Freezing one spin at a time: a lower bound for an acyclic C₁₄H₁₆ dication in the Hubbard model

The neutral parent is C₁₄H₁₆, with the SMILES [CH2]C(=C)C=CC(=C)C=C(C=C)C([CH2])=C. Its 14 carbons, numbered in that order, have one π orbital each, and the 13 bonds are 1–2–3, 4–5–6–7, 8–9–10–11, 12–13, 2–4, 6–8, 9–12 and 12–14. The Hamiltonian is H = −t Σ hᵢⱼ + U Σ nᵢ↑nᵢ↓, where hᵢⱼ = Σσ (c†ᵢσ cⱼσ + h.c.) hops along a bond. Here t = 1 and U = 2, so energies are in units of t.

We bound E₀, the lowest energy of this finite lattice model with 12 π electrons, from below using only 14×14 matrices.

Bounds are rounded outwards (lower ones down, upper ones up), unless marked “about”. Gaps and percentages come from the printed numbers.

The Hückel levels are ±2.184, ±1.924, ±1.584, ±1.191, ±0.679, ±0.371 and 0 (twice), so 12 free electrons close a shell below a gap of 0.371. Minimizing the one-body part and the interaction separately gives about −15.87. From above, the best determinant found, with Sᶻ = 1, gives −10.744 and a matrix-product state of bond dimension 200 gives E₀ ≤ −11.520, a correlation energy of 0.776.

Every multiplet has a state with six electrons of each spin. Write H = H↑ + H↓, where H↑ has the up spins' one-body terms and half of the interaction. The down electrons don't move in H↑ (a Falicov–Kimball model), so its minimum is found by freezing them on six atoms, raising those by 1, and filling the lowest six levels. H↓ has the same minimum. There are 3,003 patterns, in 1,629 symmetry classes, and all were bounded in interval arithmetic in 0.2 s. These are the lowest eight and the highest two. A bond is cut if just one of its ends holds a frozen electron.

frozen on | equivalent patterns | bonds cut | moving electrons there | energy ≥
{1, 3, 4, 11, 13, 14} | 1 | 7 | 1.09 | −6.4335
{1, 3, 9, 11, 13, 14} | 1 | 8 | 1.12 | −6.4198
{1, 3, 4, 9, 13, 14} | 1 | 9 | 1.16 | −6.3901
{1, 3, 6, 11, 13, 14} | 1 | 8 | 1.16 | −6.3838
{1, 3, 4, 10, 13, 14} | 1 | 8 | 1.18 | −6.3724
{1, 3, 4, 6, 13, 14} | 1 | 9 | 1.20 | −6.3673
{1, 3, 7, 8, 13, 14} | 1 | 7 | 1.19 | −6.3658
{1, 3, 7, 11, 13, 14} | 1 | 6 | 1.18 | −6.3627
{4, 5, 6, 8, 9, 12} | 1 | 5 | not unique | −5.2190
{2, 4, 5, 6, 8, 9} | 1 | 5 | not unique | −5.2143

With {1, 3, 4, 11, 13, 14} frozen, the filled levels are −2.109, −1.677, −1.306, −0.821, −0.359 and −0.161, and the next is 0.776. Before rounding, the filled levels add up to the table's first energy, so E₀ ≥ 2×(−6.4335) = −12.8670. That closes 69% of the distance from −15.87 to the upper bound and leaves 174% of the correlation energy.

Nothing yet makes the frozen and the moving electrons share one density, as the two spins do at Sᶻ = 0 in any multiplet. Adding Σ wᵢ(nᵢ↑ − nᵢ↓) to H↑ and subtracting it from H↓ leaves H unchanged, and keeps the halves mirror images. A moving electron now pays wᵢ and a frozen one −wᵢ. The table gives mean densities per spin and atom for the pattern above, each rounded on its own, and tuned values of w, with w₁ = 0.

equivalent atoms | frozen | moving | trial state | w
1, 3 | 1 | 0.14 | 0.30 | 0
2 | 0 | 0.65 | 0.43 | 0.2
4 | 1 | 0.27 | 0.47 | 0.17
5 | 0 | 0.69 | 0.46 | 0.17
6 | 0 | 0.49 | 0.45 | 0.19
7 | 0 | 0.69 | 0.41 | 0.05
8 | 0 | 0.63 | 0.42 | 0.13
9 | 0 | 0.46 | 0.42 | 0.15
10 | 0 | 0.66 | 0.47 | 0.17
11 | 1 | 0.23 | 0.44 | 0.12
12 | 0 | 0.64 | 0.48 | 0.19
13, 14 | 1 | 0.15 | 0.48 | 0.01

lowest patterns now | bonds cut | filled levels' sum ≥ | Σw over the pattern | energy ≥
{4, 6, 7, 9, 11, 13} | 9 | −5.3071 | 0.69 | −5.9971
{1, 4, 6, 10, 12, 13} | 10 | −5.2662 | 0.73 | −5.9962
{5, 7, 8, 9, 11, 13} | 8 | −5.3648 | 0.63 | −5.9948
{2, 7, 8, 9, 11, 13} | 9 | −5.3338 | 0.66 | −5.9938
{1, 2, 5, 6, 10, 13} | 8 | −5.2529 | 0.74 | −5.9929
{2, 5, 8, 10, 11, 13} | 9 | −5.1926 | 0.8 | −5.9926

So E₀ ≥ 2×(−5.9971) = −11.9942, and the gap shrinks by 65%, to 61% of the correlation energy. For other U and electron numbers N the same steps give:

U | N | a lowest pattern at w = 0 | bonds cut | E₀ ≥ | with tuned w | E₀ ≤ (determinant)
−4 | 12 | {2, 5, 7, 8, 10, 12} | 13 | −32.550 | −32.135 | −30.005
0.5 | 12 | {1, 3, 4, 11, 13, 14} | 7 | −14.937 | −14.609 | −14.499
4 | 12 | {1, 3, 4, 11, 13, 14} | 7 | −11.208 | −10.061 | −7.636
8 | 12 | {1, 3, 4, 11, 13, 14} | 7 | −9.548 | −8.315 | −5.252
16 | 12 | {1, 3, 4, 11, 13, 14} | 7 | −8.320 | −7.446 | −4.355
2 | 10 | {1, 3, 7, 13, 14} | 5 | −13.529 | −12.348 | −11.343
2 | 14 | {1, 3, 4, 6, 9, 11, 12} | 12 | −11.194 | −11.194 | −9.730